Is there a bond in the 4fσ state of CH⁶⁺?

An electron in ℝ³ has H = −½Δ − 6/r_A − 1/r_B in atomic units, with A and B fixed R apart. In ξ = (r_A+r_B)/R and η = (r_B−r_A)/R, the level that becomes 4f in the united atom, 4fσ, has axial angular momentum m = 0, no node in ξ and 3 nodes in η. With its energy E(R), does W = E + 6/R have a well, or dip under its limit at infinite R?

Bounds are rounded outwards (lower ones down, upper ones up), with distances after "good to" rounded up. The percentage and the limit on t come from the printed numbers, and are rounded down.

1sσ, 2pσ, 3dσ and 4fσ never cross, so at large R they end at −18 (n = 1 on A), −9/2 (n = 2 on A), −2 (n = 3 on A) and −9/8 (n = 4 on A), 4fσ with parabolic numbers n₁ = 0, n₂ = 3. There W ≈ −9/8 + 5/R − 3/R² − 26/(3R³) (uncertified), which repels at long range through the charges 1 and 5 of the fragments.

With E = −2p²/R², 2r_Ar_B(H−E) is the sum of X = −∂(ξ²−1)∂ + p²(ξ²−1) − 7Rξ on ξ > 1 and Y = −∂(1−η²)∂ + p²(1−η²) − 5Rη on |η| < 1. X's lowest eigenvalue α and Y's fourth β grow with p and cancel at the level, so 4fσ lies above a trial energy exactly when α + β > 0 there. On Laguerre and Legendre series, X and Y are diagonal plus a sum of squares. Dropping the squares beyond a cut gives exact floors under α and β, and zeroing the coefficients beyond it gives ceilings. At R = 4.7, cuts at N Laguerre and L Legendre terms give:
N | L | W ≥ | W ≤ | above −9/8?
2 | 5 | −4.201 | −0.274 | undecided
2 | 7 | −0.569 | −0.471 | yes
2 | 9 | −0.523 | −0.499 | yes
3 | 11 | −0.503 | −0.502 | yes

By the virial theorem the product RE falls as R grows, with slope −⟨−½Δ⟩. So a floor under E at R keeps W ≥ −9/8 inwards as far as (RE + 6)/(−9/8). From R = 50:
E(50) ≥ −1.147, so RW ≥ 50×(−1.147) + 6 = −51.35, good to 45.7.
E(45.7) ≥ −1.15, so RW ≥ 45.7×(−1.15) + 6 = −46.555, good to 41.4.
E(41.4) ≥ −1.16, so RW ≥ 41.4×(−1.16) + 6 = −42.024, good to 37.4.
E(37.4) ≥ −1.16, so RW ≥ 37.4×(−1.16) + 6 = −37.384, good to 33.3.
E(33.3) ≥ −1.16, so RW ≥ 33.3×(−1.16) + 6 = −32.628, good to 29.1.
E(29.1) ≥ −1.17, so RW ≥ 29.1×(−1.17) + 6 = −28.047, good to 25.
E(25) ≥ −1.18, so RW ≥ 25×(−1.18) + 6 = −23.5, good to 20.9.
E(20.9) ≥ −1.19, so RW ≥ 20.9×(−1.19) + 6 = −18.871, good to 16.8.
E(16.8) ≥ −1.2, so RW ≥ 16.8×(−1.2) + 6 = −14.16, good to 12.6.
E(12.6) ≥ −1.23, so RW ≥ 12.6×(−1.23) + 6 = −9.498, good to 8.5.
E(8.5) ≥ −1.32, so RW ≥ 8.5×(−1.32) + 6 = −5.22, good to 4.7.
E(4.7) ≥ −1.78, so RW ≥ 4.7×(−1.78) + 6 = −2.366, good to 2.2.
E(2.2) ≥ −1.77, so RW ≥ 2.2×(−1.77) + 6 = 2.106, which isn't negative.
These 13 steps (0.1 s) prove W ≥ −9/8 for all R ≤ 50. They exclude neither a well above −9/8 nor one beyond 50. The 5/R alone would allow steps of 5/(9/8) ≈ 4.44; the first is 4.3, and the shortest but the last 2.5.

At R = 4.7, E ≤ −1.7789 lies at least 0.653 under −9/8, which is at least 51.1% of the repulsion 6/4.7. Multiplying both charges by t and dividing R by t multiplies E by t² and the repulsion by t³, so 4fσ would dip under its limit for t < 0.511.